Temple's bound for LiH₄⁶⁺ as an uneven chain

Nuclei 1–5, of charges 1, 1, 3, 1, 1, are fixed on the z axis at 0, 0.8, 1.6, 3.2 and 4.8. An electron in ℝ³, at distances r₁, …, r₅ from them, has H = −½Δ − 1/r₁ − 1/r₂ − 3/r₃ − 1/r₄ − 1/r₅ in atomic units. We enclose its ground energy E from a trial function's mean ⟨H⟩ and variance σ².

Bounds are rounded outwards (lower ones down, upper ones up), and gaps come from the printed numbers. Each basis's ⟨H⟩ and Eckart's numerator are rounded up, and ρ and Eckart's denominator down.

The point group is C∞v, and no two sites are equivalent. The distances, which the sums use unrounded, are
site | to 1 | to 2 | to 3 | to 4 | to 5 | others' charge/distance, summed | ⟨H⟩ in its 1s orbital
1 | 0 | 0.8 | 1.6 | 3.2 | 4.8 | 3.65 | −3.49
2 | 0.8 | 0 | 0.8 | 2.4 | 4 | 5.67 | −4.34
3 | 1.6 | 0.8 | 0 | 1.6 | 3.2 | 2.81 | −7.28
4 | 3.2 | 2.4 | 1.6 | 0 | 1.6 | 3.23 | −3.45
5 | 4.8 | 4 | 3.2 | 1.6 | 0 | 2.02 | −2.45

The ground state has no node, so the group leaves it unchanged, and all trial functions below are invariant too. If ρ is at most the next level of that symmetry, then ⟨(H−E)(H−ρ)⟩ ≥ 0, so E ≥ ⟨H⟩ − σ²/(ρ − ⟨H⟩) once ⟨H⟩ < ρ. Birman–Schwinger with N Sturmian shells on each of the 5 sites and a bounded tail certifies these floors under the first three such levels:
N | lowest | second | third | time
2 | −9.61 | −5.62 | −4.73 | 20 ms
4 | −8.00 | −4.58 | −3.69 | 20 ms
6 | −7.61 | −4.32 | −3.55 | 30 ms
8 | −7.47 | −4.24 | −3.50 | 50 ms
12 | −7.39 | −4.20 | −3.47 | 0.1 s
20 | −7.353 | −4.184 | −3.450 | 1.2 s
So take ρ = −4.19.

As a first trial function u, add up
e^(−10r₂²);
4e^(−1.2r₃²) + 10e^(−10r₃²).
With T = −½Δ and V = T − H, normalized u has ⟨T⟩ = 4.11, ⟨V⟩ = 11.16, ‖Tu‖² = 62.7, 2⟨Tu,Vu⟩ = 174.9 and ⟨V²⟩ = 188.6. So ⟨H⟩ is in [−7.06, −7.05] and σ² = ‖Hu‖² − ⟨H⟩² ≈ 62.7 − 174.9 + 188.6 − 49.7, from unrounded integrals, is at most 26.7, which gives E ≥ −7.06 − 26.7/2.86 ≥ −16.4.

Now give each site Gaussians with exponents 0.25×2.5ʲ, j = 0–31 for s, 1–10 for p, 1–6 for d and 2–4 for f, and keep their combinations of that symmetry; the interval integrals take 8.4 s. Temple uses the Ritz vector, and Lehmann's bound is Temple's maximized over the basis, which grows in j or in angular momentum, whichever gives the smaller σ². The split is the percentage of σ² within 0.04 of a site, from 0.04 to 0.4, and beyond 0.4 (uncertified).
basis | size | ⟨H⟩ | σ² ≤ | split | Temple | Lehmann | its gap/(−E)
s, j≤3 | 20 | −6.994 | 21.4 | 42/52/6 | −14.63 | −9.85 | 39%
s, j≤6 | 35 | −7.322 | 14.1 | 88/12/<1 | −11.83 | −8.86 | 21%
s, j≤10 | 55 | −7.332 | 2.87 | 95/3/2 | −8.25 | −7.94 | 8.3%
s, j≤15 | 80 | −7.332 | 0.405 | 70/18/12 | −7.47 | −7.46 | 1.7%
s, j≤20 | 105 | −7.3323 | 0.153 | 21/47/32 | −7.381 | −7.368 | 0.49%
sp, j≤20 | 155 | −7.3405 | 0.0383 | 76/13/11 | −7.353 | −7.353 | 0.17%
sp, j≤25 | 180 | −7.34054 | 0.0122 | 26/41/33 | −7.3445 | −7.3440 | 0.047%
spd, j≤25 | 210 | −7.34080 | 0.00357 | 84/9/7 | −7.3420 | −7.3419 | 0.015%
spd, j≤31 | 240 | −7.340804 | 0.000807 | 28/41/31 | −7.34107 | −7.34102 | 0.0029%
spdf, j≤31 | 255 | −7.340809 | 0.000444 | 47/18/35 | −7.34095 | −7.34094 | 0.0018%
In the last row Temple's bound is 0.000444/3.15 ≈ 0.00014 under ⟨H⟩, and beats the Sturmian floor −7.353.

Raising the top exponent from 2384 to 232831 divides σ² by 7.1 and lifts Temple's bound by 0.78, while the unrounded ⟨H⟩ moves by 4×10⁻⁵. A missing cusp costs variance in proportion to (charge × ψ)² at the site. The best ψ has |ψ| = 0.070 at {1}, |ψ| = 0.52 at {2}, |ψ| = 2.9 at {3}, |ψ| = 0.032 at {4} and |ψ| = 0.00026 at {5}, which, counting every site, predicts shares of <1%, <1%, 100%, <1% and <1%; within 0.04 of the sites, the row s, j≤10 has <1%, <1%, 100%, <1% and <1%. In the row s, j≤6, Lehmann's vector cuts Temple's error, measured from −7.340809, 3.0-fold although only 34% of it is the wanted state; 58% is the last row's second Ritz state, at −4.18.

Leaving out some of the 255 functions moves the two unrounded bounds as follows:
left out | ⟨H⟩ rises by | Lehmann falls by
j>10 | 4.3×10⁻⁵ | 0.26
exponents up to 0.625 | 0.0011 | 0.0018
p | 0.0032 | 0.0048
d | 0.00017 | 0.0016
f | 4.3×10⁻⁶ | 8.5×10⁻⁵
those on {1} | 6.1×10⁻⁵ | 0.00013
those on {2} | 0.0036 | 0.0050
those on {3} | 0.52 | 0.71
those on {4} | 7.2×10⁻⁵ | 0.00012
those on {5} | 1.8×10⁻⁷ | 5.2×10⁻⁷

With ρ = −5.62 from N = 2, Temple's last gap would be 0.00026 in place of 0.00014. Lehmann's method with two levels under ρ = −3.45 gives E ≥ −7.34091. Its floor for the second level of this symmetry, with the second Ritz value, puts that level in [−4.18065, −4.18045], which is [3.16015, 3.16046] above E. By Eckart's inequality, at most (⟨H⟩ − E)/(ρ − E) ≤ 0.00011/3.15 ≤ 3.5×10⁻⁵ of the last Ritz vector's squared norm lies outside the true state. Altogether −7.34091 ≤ E ≤ −7.340809.